Ground state of 4 logarithmic charges on the half-line x > 0 beside 1 fixed charge

4 classical unit charges move on the half-line x > 0, with the pair energy −ln|x − x′|. Each also has the energy U(x) = (1/2)x − 5 ln|x|, from a uniform field and a charge 5 fixed at 0. Find the lowest energy E₀, and how close small clusters come to it from below.

Bounds are rounded outwards (lower ones down, upper ones up). Gaps come from the printed bounds.

With the order fixed, every term is convex, so the energy lies above its tangent plane and a stationary point is that sector's minimum. Following Stieltjes, let y = Π(x − x_i). The force on x_i from the other mobile charges is y″/(2y′), and must equal U′ = 1/2 − 5/x. So xy″ + (−x + 10)y′ vanishes at all 4 zeros of y, and is a multiple of y. The leading power fixes the factor as −4.

The operator acts as x ↦ −x + 10, x² ↦ −2x² + 22x, x³ ↦ −3x³ + 36x², x⁴ ↦ −4x⁴ + 52x³. Matching powers from the top, each coefficient is the one before times −52, −18, −22/3, −5/2, so y is proportional to the Laguerre polynomial x⁴ − 52x³ + 936x² − 6864x + 17160, with zeros at 5.477, 9.546, 14.799, 22.178.

The energy needs only symmetric functions. The discriminant Π(x_i − x_j)² is 2¹⁴·3⁵·11·13³, while |y(0)| = 2³·3·5·11·13 and Σx = 52. So
E₀ = 26 − 22 ln 2 − 7.5 ln 3 − 5 ln 5 − 5.5 ln 11 − 6.5 ln 13,
which lies between −35.396615 and −35.396614.

Cluster bounds, for comparison. Averaging over all subsets of m charges, E is 12/(m(m − 1)) times the mean energy of a subset in the weaker field tU, with t = (m − 1)/3. The same equation gives a subset's minimum. The last column is the gap per pair, relative to the unit coupling.
m | t | polynomial | best positions | minimum | factor | lower bound | gap
2 | 1/3 | x² − 26x + 130 | 6.755, 19.245 | −6.30415 | 6 | −37.825 | 40%
3 | 2/3 | 2x³ − 78x² + 897x − 2990 | 5.911, 11.982, 21.107 | −18.10166 | 2 | −36.204 | 13%